Lower bounds from smaller clusters, for charges (+2, −1, −1, −1, +1) of masses (10, 10, 2, 1.5, 1)

Five point charges move in continuous three-dimensional space, with H = Σ pᵢ²/2mᵢ + Σᵢ<ⱼ qᵢqⱼ/rᵢⱼ and ħ = 1. Particles 1 to 5 have charges +2, −1, −1, −1, +1 and masses 10, 10, 2, 1.5, 1. E is the bottom of the spectrum, at zero total momentum. Labels such as 12 name groups of particles. Bound E by splitting H.

Bounds are rounded outwards (lower ones down, upper ones up). Gaps, and percentages of them, come from the printed numbers.

If H is split into pieces, E is at least the sum of their ground energies. An attraction −g/r with kinetic energy νk²/2, where the momentum k is conjugate to the separation, has the ground energy −g²/(2ν). An isolated pair has ν = 1/mᵢ + 1/mⱼ:
attracting pairs | g | ν | energy alone
12 | 2 | 0.2 | −10
13 | 2 | 0.6 | −10/3
14 | 2 | 23/30 | −60/23
25 | 1 | 1.1 | −5/11
35 | 1 | 1.5 | −1/3
45 | 1 | 5/3 | −0.3

Drop the repulsions (15, 23, 24, 34) and divide each particle's kinetic energy equally among its attractions. Rounded down, the pairs get ν₁₂ = 1/12; ν₁₃ = 0.2833; ν₁₄ = 11/30; ν₂₅ = 0.3833; ν₃₅ = 7/12; ν₄₅ = 2/3, so E ≥ −½[4/(1/12) + 4/0.2833 + 4/(11/30) + 1/0.3833 + 1/(7/12) + 1/(2/3)] ≥ −39.426. Better, particle 1 gives all to 12; 2 gives all to 12; 3 gives all to 13; 4 gives all to 14; 5 gives 1/3 to 25, 1/3 to 35 and 1/3 to 45. Then ν₁₂ = 0.2; ν₁₃ = 0.5; ν₁₄ = 2/3; ν₂₅ = ν₃₅ = ν₄₅ = 1/3, and E ≥ −½[4/0.2 + 4/0.5 + 4/(2/3) + 3 × 1/(1/3)] = −21.500.

At zero total momentum p₁ can be eliminated, and any combination Σcₙpₙ with cⱼ − cᵢ = 1 (and c₁ = 0) is conjugate to the separation of i and j. A semidefinite program picks
k₁₂ = p₂ + 0.37p₃ + 0.387p₄ + 0.495p₅, ν₁₂ = 0.1973
k₁₃ = 0.049p₂ + p₃ + 0.083p₄ + 0.205p₅, ν₁₃ = 0.542
k₁₄ = 0.033p₂ + 0.054p₃ + p₄ + 0.174p₅, ν₁₄ = 0.672
k₂₅ = −0.022p₂ + 0.052p₃ + 0.072p₄ + 0.978p₅, ν₂₅ = 0.468
k₃₅ = 0.005p₂ − 0.223p₃ + 0.052p₄ + 0.777p₅, ν₃₅ = 0.512
k₄₅ = 0.004p₂ + 0.031p₃ − 0.32p₄ + 0.68p₅, ν₄₅ = 0.541
To three decimals, Σνk² is 0.2p₂² + 0.598p₃² + 0.764p₄² + 1.098p₅² + 0.199p₂·p₃ + 0.199p₂·p₄ + 0.201p₂·p₅ + 0.2p₃·p₄ + 0.2p₃·p₅ + 0.2p₄·p₅, and twice the kinetic energy is 0.2p₂² + 0.6p₃² + 0.767p₄² + 1.1p₅² + 0.2p₂·p₃ + 0.2p₂·p₄ + 0.2p₂·p₅ + 0.2p₃·p₄ + 0.2p₃·p₅ + 0.2p₄·p₅. Unrounded, the latter minus the former is positive semidefinite. So E ≥ −½[4/0.1973 + 4/0.542 + 4/0.672 + 1/0.468 + 1/0.512 + 1/0.541] ≥ −19.773.

A triple can also keep part of a repulsion. Each takes a positive part of the kinetic form, which fixes its three ν (rounded here, with their shares of the isolated values; the rest of each is spent in triples that lack that pair). Its energy is at least inf (hφ)/φ for its Hamiltonian h and any φ > 0 (Barta). Here log φ is a polynomial of 255 terms in compactified distances, and Bernstein expansions verify the infimum. With optimized shares:
123: potential −0.8/r₁₂ − 1.08/r₁₃ + 1/r₂₃, with ν₁₂ = 0.07947 (40%), ν₁₃ = 0.16296 (27%), ν₂₃ = 0.11627 (19%). Its pair 12 alone would have −4.027, and the triple is above −4.1071.
124: potential −0.64/r₁₂ − 1.04/r₁₄ + 1/r₂₄, with ν₁₂ = 0.06405 (32%), ν₁₄ = 0.16857 (22%), ν₂₄ = 0.11368 (15%). Its pair 14 alone would have −3.208, and the triple is above −3.2316.
134: potential −0.56/r₁₃ − 0.66/r₁₄ + 0.66/r₃₄, with ν₁₃ = 0.2447 (41%), ν₁₄ = 0.3372 (44%), ν₃₄ = 0.3947 (34%). Its pair 14 alone would have −0.6459, and the triple is above −0.6530.
125: potential −0.56/r₁₂ − 1/r₂₅ + 0.98/r₁₅, with ν₁₂ = 0.05642 (28%), ν₂₅ = 0.17990 (16%), ν₁₅ = 0.09132 (8.3%). Its pair 12 alone would have −2.779, and the triple is above −2.7948.
135: potential −0.36/r₁₃ − 0.62/r₃₅ + 0.6/r₁₅, with ν₁₃ = 0.1822 (30%), ν₃₅ = 0.5250 (35%), ν₁₅ = 0.1117 (10%). Its pair 35 alone would have −0.3661, and the triple is above −0.3691.
145: potential −0.3/r₁₄ − 0.53/r₄₅ + 0.42/r₁₅, with ν₁₄ = 0.2375 (31%), ν₄₅ = 0.5993 (36%), ν₁₅ = 0.1187 (11%). Its pair 45 alone would have −0.2344, and the triple is above −0.2361.
345: potential −0.38/r₃₅ − 0.47/r₄₅ + 0.34/r₃₄, with ν₃₅ = 0.5940 (40%), ν₄₅ = 0.7049 (42%), ν₃₄ = 0.0047 (0.40%). Its pair 45 alone would have −0.1567, and the triple is above −0.1988.
No attraction goes to 235 or 245. So E ≥ −4.1071 − 3.2316 − 0.6530 − 2.7948 − 0.3691 − 0.2361 − 0.1988 ≥ −11.591.

From above, 300 correlated Gaussians give E ≤ −11.263, in ball arithmetic. Relative to that energy:
pieces | E ≥ | gap | seconds
pairs, equal shares | −39.426 | 250% | –
pairs, tuned shares | −21.500 | 91% | –
pairs, mixed momenta | −19.773 | 76% | 0.05
triples | −11.591 | 2.9% | 150
Thus −11.591 ≤ E ≤ −11.263, from the row for triples. Triples close 96% of the gap that pairs leave.

The rest is uncertified. The triples' own trial energies add up to −11.515, so up to about 23% of their gap comes from bounding them, and the rest from the splitting. With the repulsions dropped, the best triples would give about −19.5. In the Gaussian state the repulsion is 0.0148 (15), 1.84 (23), 0.00738 (24) and 0.00738 (34), or 22% of the pairs' gap of 8.510. Each triple's mean in that state exceeds its bound. The last column is the loss, relative to |E|, of the best splitting without that triple and its copies.
triple | mean | excess, over all copies | loss without it
123 | −4.0220 | 0.0851 | 21%
124 | −3.1833 | 0.0483 | 14%
134 | −0.5970 | 0.0560 | 3.4%
125 | −2.7604 | 0.0344 | 6.1%
135 | −0.3380 | 0.0311 | 2.3%
145 | −0.2076 | 0.0285 | 1.5%
345 | −0.1550 | 0.0438 | 1.4%

The relaxations' optimal ⟨1/r⟩, beside the Gaussian state's:
pairs | coupling | pairs' optimum | triples' optimum | Gaussians
12 | −2 | 10.1 | 9.8 | 9.93
13 | −2 | 3.69 | 1.6 | 1.96
14 | −2 | 2.98 | 0.97 | 0.00738
15 | +2 | dropped | 0.35 | 0.00738
23 | +1 | dropped | 1.4 | 1.84
24 | +1 | dropped | 0.86 | 0.00738
25 | −1 | 2.14 | 0.41 | 0.00738
34 | +1 | dropped | 0.37 | 0.00738
35 | −1 | 1.95 | 0.59 | 0.00738
45 | −1 | 1.85 | 0.62 | 0.600